Building a superpotential for a power-law potential, one function at a time

In the continuum in three dimensions, H = −∇² + V(r) (ħ = 1, mass ½), with V(r) = r^(7/2). Bound the lowest level E with ℓ = 0 and with ℓ = 1 by factorizing H. Errors are relative to the kinetic energy.

Bounds are rounded outwards (lower ones down, upper ones up). Errors come from the printed numbers, unless stated otherwise.

For ℓ = 0 and any φ(r), let A = d/dr − 1/r + φ. On reduced radial functions H = A†A + L, where L = V + φ′ + 2φ/r − φ², so E ≥ inf L (Barta), as A†A ≥ 0. If the solution of Au = 0 has a finite norm and energy, it gives the upper bound ⟨L⟩. Maximizing inf L is a convex problem. Of 34 candidate terms, each step adds the one that does best and can be rounded and proved in interval arithmetic, with near ties going to the shorter formula. A few of the others, picked by rank, are compared with it, using unrounded and uncertified optima. The tables give each step's bounds, L at a few radii, and the time to round and prove the lower bound. Errors are measured from the middle of the node count's interval.

1. Alone, r leaves an error of 18%. Using r/√(4 + r²) instead would make it 1.7 times as large, and using r/(4 + r²) instead would make it 2.3 times as large. With φ = 1.4r, L = 4.2 − 1.96r² + r^(7/2) ≥ 3.22, tightest at r ≈ 1.1. Here u = r exp(−0.7r²).
2. Adding r e^(−0.25r²) removes 98% of the error. That gain would be 99% as large with r/√(4 + r²), under 1% with √(1 + r) and under 1% with a constant. With φ = 2.2r − 0.9824r e^(−0.25r²), L = 6.6 − 4.84r² + r^(7/2) − 2.9472e^(−0.25r²) + 4.81376r²e^(−0.25r²) − 0.96510976r²e^(−0.5r²) ≥ 3.6245, tightest at r ≈ 0.67 and 1.4. Here u = r exp(−1.1r² − 1.9648e^(−0.25r²)).
3. Adding r e^(−4r²) removes 10% of the error. That gain would be 62% as large with r/(4 + r²), under 1% with √(1 + r) and under 1% with a constant. With φ = 2.2r − 0.9828r e^(−0.25r²) − 0.007r e^(−4r²), L = 6.6 − 4.84r² + r^(7/2) − 2.9484e^(−0.25r²) + 4.81572r²e^(−0.25r²) − 0.96589584r²e^(−0.5r²) − 0.021e^(−4r²) + 0.0868r²e^(−4r²) − 0.0137592r²e^(−4.25r²) − 0.000049r²e^(−8r²) ≥ 3.6255, tightest at r ≈ 0.54 and 1.4.

A validated node count gives 3.634394 < E < 3.634395, with a kinetic energy near 2.31.
step | lower | error | upper | error | L(0.2) | L(0.53) | L(0.9) | L(1.3) | L(2) | time
1 | 3.22 | 18% | 3.697 | 2.7% | 4.13 | 3.76 | 3.30 | 3.39 | 7.67 | 5 ms
2 | 3.6245 | 0.43% | 3.63468 | 0.012% | 3.6449 | 3.6264 | 3.6272 | 3.6250 | 4.031 | 20 ms
3 | 3.6255 | 0.39% | 3.63469 | 0.013% | 3.6284 | 3.6255 | 3.6287 | 3.6260 | 4.033 | 60 ms

Refitting without one term multiplies the final unrounded error by 120 (r), 43 (r e^(−0.25r²)) and 1.1 (r e^(−4r²)). At step 2 the dual optimum (uncertified), the lowest-energy distribution that these terms can't rule out, puts probabilities 0.61 and 0.39 at r ≈ 0.632 and 1.38. Its ⟨r⟩ ≈ 0.924 and ⟨V⟩ ≈ 1.33 compare with the true 0.920 and 1.32.

For ℓ = 1, L = V + φ′ + 4φ/r − φ².

1. Alone, r leaves an error of 12%. Using r/√(25 + r²) instead would make it 1.2 times as large, and using r/(25 + r²) instead would make it 1.4 times as large. With φ = 1.6r, L = 8 − 2.56r² + r^(7/2) ≥ 6.17, tightest at r ≈ 1.3. Here u = r² exp(−0.8r²).
2. Adding r e^(−0.25r²) removes 95% of the error. That gain would be 97% as large with r/√(4 + r²). With φ = 2.23r − 0.896r e^(−0.25r²), L = 11.15 − 4.9729r² + r^(7/2) − 4.48e^(−0.25r²) + 4.44416r²e^(−0.25r²) − 0.802816r²e^(−0.5r²) ≥ 6.65, tightest at r ≈ 0.54 and 1.4. Here u = r² exp(−1.115r² − 1.792e^(−0.25r²)).
3. Adding r e^(−0.04r²) removes 80% of the error. That gain would be 99.7% as large with r/√(25 + r²). With φ = 3.7r − 0.53r e^(−0.25r²) − 1.82r e^(−0.04r²), L = 18.5 − 13.69r² + r^(7/2) − 9.1e^(−0.04r²) + 13.6136r²e^(−0.04r²) − 3.3124r²e^(−0.08r²) − 2.65e^(−0.25r²) + 4.187r²e^(−0.25r²) − 1.9292r²e^(−0.29r²) − 0.2809r²e^(−0.5r²) ≥ 6.6716, tightest at r ≈ 0.94 and 1.7.

A validated node count gives 6.6771310 < E < 6.6771311, with a kinetic energy near 4.25.
step | lower | error | upper | error | L(0.4) | L(0.79) | L(1.2) | L(1.5) | L(2) | time
1 | 6.17 | 12% | 6.739 | 1.5% | 7.63 | 6.84 | 6.21 | 6.37 | 9.07 | 4 ms
2 | 6.65 | 0.64% | 6.6782 | 0.025% | 6.655 | 6.658 | 6.658 | 6.653 | 7.029 | 20 ms
3 | 6.6716 | 0.13% | 6.677145 | 0.00033% | 6.7106 | 6.6743 | 6.6752 | 6.6756 | 6.6962 | 50 ms

At step 3 the dual optimum (uncertified), the lowest-energy distribution that these terms can't rule out, puts probabilities 0.718 and 0.282 at r ≈ 0.968 and 1.69. Its ⟨r⟩ ≈ 1.17 and ⟨V⟩ ≈ 2.41 compare with the true 1.16 and 2.43.

These factorizations alone put the excitation energy between 3.036 and 3.052.